Two qubits with YY coupling, and one mode with anisotropic coupling

With Pauli matrices X, Y, Z and an untruncated oscillator a, in units of a's quantum,
H = 0.25(Z₁ + Z₂) − 0.5Y₁Y₂ + a†a + [(X₁ − 0.5iY₁ + 0.5X₂ − 0.25iY₂)a† + h.c.].
Bound the ground energy E from below, by sums of squares and by constraints on the ground state's moments.

Bounds are rounded outwards (lower ones down, upper ones up). Gaps and percentages come from the printed numbers, unless stated otherwise.

H is real and commutes with Z₁Z₂(−1)^(a†a). A Ritz state with up to 16 quanta gives E ≤ −2.38824111, which is S ≈ 1.68 below the uncoupled level at −0.707. Dropping the square A†A with A = X₁ − 0.5iY₁ + 0.5X₂ − 0.25iY₂ + a leaves −1.5625 − 0.75Z₁ − X₁X₂ − 0.75Y₁Y₂, so E ≥ −3.4665, a gap of 0.64 S.

Any other squares A†A may be dropped too, if what remains acts on the qubits alone. Letting A combine a, a† and qubit operators of the same symmetry gives −2.6004, closing 80% of that gap. Further terms in A, the best pair first, with the runners-up in brackets:
Z₁Z₂a and Z₁Z₂a†: −2.4500, 94% closed (in their place, the pair with Y₁Y₂a would reach about −2.4578 and that with Z₁a −2.4858).
Z₁a and Z₁a†: −2.4217, 97% closed (in their place, the pair with Z₂a would reach about −2.4217 and that with X₁X₂a −2.4481).
X₁X₂a and X₁X₂a†: −2.4130, 98% closed (in their place, the pair with iY₁X₂a would reach about −2.4130 and that with iX₁Y₂a −2.4130).

Pruned and rounded, such a certificate is H = R + Σ Qᵢⱼvᵢ†vⱼ, with Q positive semidefinite and given by its lower triangle:
v = (X₁, iY₁, iY₂, X₁Z₂, iY₁Z₂, iZ₁Y₂, a, a†, Z₁Z₂a, Z₁Z₂a†),
Q = [0.425; 0, 0.048; −0.272, 0.028, 0.362; 0.307, 0.007, −0.396, 0.468; −0.032, −0.182, −0.125, −0.005, 0.726; −0.278, −0.096, 0.12, −0.214, 0.396, 0.38; 0.255, −0.054, −0.217, 0.203, 0.196, −0.056, 0.22; 0.006, 0.025, 0.033, −0.018, −0.105, −0.056, −0.029, 0.019; −0.242, −0.156, 0.136, −0.286, 0.612, 0.478, 0.025, −0.079, 0.694; 0.059, −0.029, −0.136, 0.135, 0.127, 0.022, 0.079, −0.025, 0.029, 0.067].
Expanding reproduces H's terms with oscillators, for example:
X₁a: 0.255 + 0.006 + 0.612 + 0.127 = 1
iY₁a: 0.054 + 0.025 + 0.286 + 0.135 = 0.5
X₂a: 0.478 + 0.022 = 0.5
iY₂a: 0.217 + 0.033 = 0.25
a†a: 0.22 + 0.019 + 0.694 + 0.067 = 1
X₁Z₂a: −0.156 − 0.029 + 0.203 − 0.018 = 0
iY₁Z₂a: 0.242 + 0.059 − 0.196 − 0.105 = 0
Z₁X₂a: 0.136 − 0.136 = 0
iZ₁Y₂a: 0.056 − 0.056 = 0
a²: −0.029 + 0.029 = 0
What remains is R = −2.495, so E ≥ −2.495. This short version closes 90% of the first gap.

Allowing every A that is linear in the oscillator is the same as minimizing ⟨H⟩ over moments of degree 2 with all ⟨A†A⟩ ≥ 0, and gives −2.4130. An eigenstate also has ⟨[H, O]⟩ = 0, which that optimum violates. Of the most violated cases, these four gain most, with shares from unrounded bounds:
[H, X₁a] = −1 − 0.5Z₁ − 0.5X₁X₂ + 0.25iX₁Y₂ − X₁a + 0.5iY₁a + iZ₁Y₂a + Z₁a² − Z₁a†a has the mean 0.14. Imposed alone, it closes 27% of what is left.
[H, X₂a] = −0.5 − 0.25Z₂ − X₁X₂ + 0.5iY₁X₂ − X₂a + 0.5iY₂a + iY₁Z₂a + 0.5(Z₂a² − Z₂a†a) has the mean 0.090. Imposed alone, it closes 18% of what is left.
[H, X₁Z₂a] = −Z₂ + 0.25X₁X₂ − 0.5iX₁Y₂ − 0.5Z₁Z₂ − X₁Z₂a + 0.5iY₁Z₂a − 0.5(X₁X₂a² − X₁X₂a†a) − i(X₁Y₂a² + X₁Y₂a†a) + Z₁Z₂a² − Z₁Z₂a†a has the mean −0.10. Imposed alone, it closes 15% of what is left.
[H, iY₁Z₂a] = −0.5Z₂ + 0.25iY₁X₂ + 0.5Y₁Y₂ − Z₁Z₂ + X₂a + 0.5X₁Z₂a − iY₁Z₂a − 0.5i(Y₁X₂a² − Y₁X₂a†a) + Y₁Y₂a² + Y₁Y₂a†a − 2(Z₁Z₂a² + Z₁Z₂a†a) has the mean 0.14. Imposed alone, it closes under 1% of what is left.
A ground state has ⟨O†[H, O]⟩ ≥ 0 as well, since O cannot lower its energy. One case limits the fourth moment:
O = a²: ⟨2X₁a†²a − iY₁a†²a + X₂a†²a − 0.5iY₂a†²a + 2a†²a²⟩ ≤ 0.

In the table O runs over the products whose commutator fits the degree, and ⟨Oᵢ†[H, Oⱼ]⟩ is a positive matrix.
constraints | moments | lower bound | gap/S | time
degree 2: squares | 27 | −2.4130 | 0.015 | 10 ms
and [H, O] | 27 | −2.3996 | 0.0068 | 10 ms
and O†[H, O] | 27 | −2.3995 | 0.0067 | 20 ms
degree 4: squares alone | 65 | −2.4130 | 0.015 | 40 ms
and O†[H, O] for O = a² | 65 | −2.3911 | 0.0017 | 20 ms
and [H, O] | 65 | −2.3897 | 8.7e-4 | 30 ms
and O†[H, O] | 65 | −2.38824112* | 6.0e-9 | 0.1 s
*Proved, but the solver was too inaccurate to tell whether these constraints give more.
Squares of degree 4 alone gain nothing, as their quartic terms cannot cancel. The solver's residuals are bounded with the ground state's ‖aᵏψ‖ ≤ 2.25ᵏ, which follows from taking those powers for O. Maximizing ⟨H⟩ under the last row's constraints gives E ≤ −2.3794 with no trial state.

With ⟨H⟩ held below the Ritz bound, the sixth row encloses these moments of the equal mixture of ground states:
moment | first row's optimum (uncertified) | proved
⟨Z₁⟩ | −0.012 | [−0.017, −0.012]
⟨Z₂⟩ | −0.103 | [−0.11, −0.09]
⟨Y₁Y₂⟩ | 0.209 | [0.17, 0.20]
⟨X₁a⟩ | −1.382 | [−1.39, −1.36]
⟨iY₁a⟩ | −0.159 | [−0.16, −0.13]
⟨X₂a⟩ | −1.367 | [−1.38, −1.34]
⟨iY₂a⟩ | −0.154 | [−0.15, −0.13]
⟨a²⟩ | 1.948 | [1.92, 1.97]
⟨a†a⟩ | 2.088 | [2.02, 2.09]